Solvable potentials from below for a Coulomb-plus-quadratic potential in four dimensions

(a) A particle in four dimensions has H = −∇² + V with V = 4r² − 2/r (ħ²/2m = 1). E₀ < E₁ < … are its levels among radial states. Bound the first levels from below, each by its own solvable potential, and enclose the spacing E₁ − E₀.
(b) E₀ < E₁ < … are its levels with angular momentum ℓ = 1. The rest is as in (a).

Bounds are rounded outwards (lower ones down, upper ones up). Percentages and bounds on E₁ − E₀ come from the rounded numbers as printed.

(a) Here ∇²ψ = ψ″ + 3ψ′/r, with weight r³.

By the min–max principle, V ≥ V₀ + C everywhere puts each level at least C above the matching level of V₀. The best V₀ can differ for each n.

Level n = 0. The isotonic potential V₀ = 4r² − 5/(9r²) has levels eₙ = 2(4n + 10/3). Since
  r²(V − V₀ + 9/5) = 9r²/5 − 2r + 5/9 = (9/5)(r − 5/9)² ≥ 0
min–max gives E₀ ≥ 20/3 − 9/5 = 73/15.

Level n = 1. With the same comparison to V₀ = 4r² − 5/(9r²), min–max gives E₁ ≥ 44/3 − 9/5 = 193/15.

Level n = 2. With the same comparison to V₀ = 4r² − 5/(9r²), min–max gives E₂ ≥ 68/3 − 9/5 = 313/15.

Upper bounds. The eigenvalues of H on any two-dimensional subspace, its Ritz values, lie above E₀ and E₁ in turn. Take φ = r² e^(−4r) and the orthogonal χ = (r − 1)φ. Matrix elements are taken as (g, Hh) = ∫(g′h′ + Vgh). Averaging over the normalized φ², ⟨rⁿ⁺¹⟩/⟨rⁿ⟩ = (n + 8)/8, so ⟨1/r²⟩ = 32/21, ⟨1/r⟩ = 8/7, ⟨r⟩ = 1, ⟨r²⟩ = 9/8, ⟨r³⟩ = 45/32 and ⟨r⁴⟩ = 495/256. Then
  (φ, Hφ) = ⟨4r² + 16 − 18/r + 4/r²⟩ = 9/2 + 16 − 144/7 + 128/21 = 253/42
  (φ, Hχ) = ⟨4r³ − 4r² + 16r − 38 + 24/r − 4/r²⟩ = 45/8 − 9/2 + 16 − 38 + 192/7 − 128/21 = 11/24
  (χ, Hχ) = ⟨4r⁴ − 8r³ + 20r² − 58r + 69 − 30/r + 4/r²⟩ = 495/64 − 45/4 + 45/2 − 58 + 69 − 240/7 + 128/21 = 2411/1344
  ‖χ‖² = ⟨r² − 2r + 1⟩ = 9/8 − 2 + 1 = 1/8
The Ritz values solve (E − 253/42)(E − 2411/168) = 121/72, so E₀ ≤ 163/16 − √((1399/336)² + 121/72) < 5.83 and E₁ ≤ 163/16 + √((1399/336)² + 121/72) < 14.55.

So 4.86 ≤ E₀ ≤ 5.83 and 12.86 ≤ E₁ ≤ 14.55, which gives 7.03 ≤ E₁ − E₀ ≤ 9.69. Numerically (not certified) the levels are 5.350, 13.740 and 21.962, so the lower bounds 4.86, 12.86 and 20.86 miss by 5.8%, 10% and 13% of the first spacing.

(b) Writing ψ = rYf(r), with Y a spherical harmonic, makes f a radial function in 6 dimensions, with ∇²f = f″ + 5f′/r and weight r⁵.

Level n = 0. The isotonic potential V₀ = 4r² − 15/(16r²) has levels eₙ = 2(4n + 11/2). Since
  r²(V − V₀ + 16/15) = 16r²/15 − 2r + 15/16 = (16/15)(r − 15/16)² ≥ 0
min–max gives E₀ ≥ 11 − 16/15 = 149/15.

Level n = 1. With the same comparison to V₀ = 4r² − 15/(16r²), min–max gives E₁ ≥ 19 − 16/15 = 269/15.

Level n = 2. With the same comparison to V₀ = 4r² − 15/(16r²), min–max gives E₂ ≥ 27 − 16/15 = 389/15.

Upper bounds. Take φ = r³ e^(−5r) and the orthogonal χ = (r − 6/5)φ. Averaging over the normalized φ², ⟨rⁿ⁺¹⟩/⟨rⁿ⟩ = (n + 12)/10, so ⟨1/r²⟩ = 10/11, ⟨1/r⟩ = 10/11, ⟨r⟩ = 6/5, ⟨r²⟩ = 39/25, ⟨r³⟩ = 273/125 and ⟨r⁴⟩ = 819/250. Then
  (φ, Hφ) = ⟨4r² + 25 − 32/r + 9/r²⟩ = 156/25 + 25 − 320/11 + 90/11 = 2841/275
  (φ, Hχ) = ⟨4r³ − 24r²/5 + 25r − 67 + 252/(5r) − 54/(5r²)⟩ = 1092/125 − 936/125 + 30 − 67 + 504/11 − 108/11 = 31/125
  (χ, Hχ) = ⟨4r⁴ − 48r³/5 + 769r²/25 − 102r + 704/5 − 1872/(25r) + 324/(25r²)⟩ = 1638/125 − 13104/625 + 29991/625 − 612/5 + 704/5 − 3744/55 + 648/55 = 15347/6875
  ‖χ‖² = ⟨r² − 12r/5 + 36/25⟩ = 39/25 − 72/25 + 36/25 = 3/25
The Ritz values solve (E − 2841/275)(E − 15347/825) = 961/1875, so E₀ ≤ 217/15 − √((3412/825)² + 961/1875) < 10.27 and E₁ ≤ 217/15 + √((3412/825)² + 961/1875) < 18.67.

So 9.93 ≤ E₀ ≤ 10.27 and 17.93 ≤ E₁ ≤ 18.67, which gives 7.66 ≤ E₁ − E₀ ≤ 8.74. Numerically (not certified) the levels are 10.073, 18.248 and 26.369, so the lower bounds 9.93, 17.93 and 25.93 miss by 1.7%, 3.9% and 5.4% of the first spacing.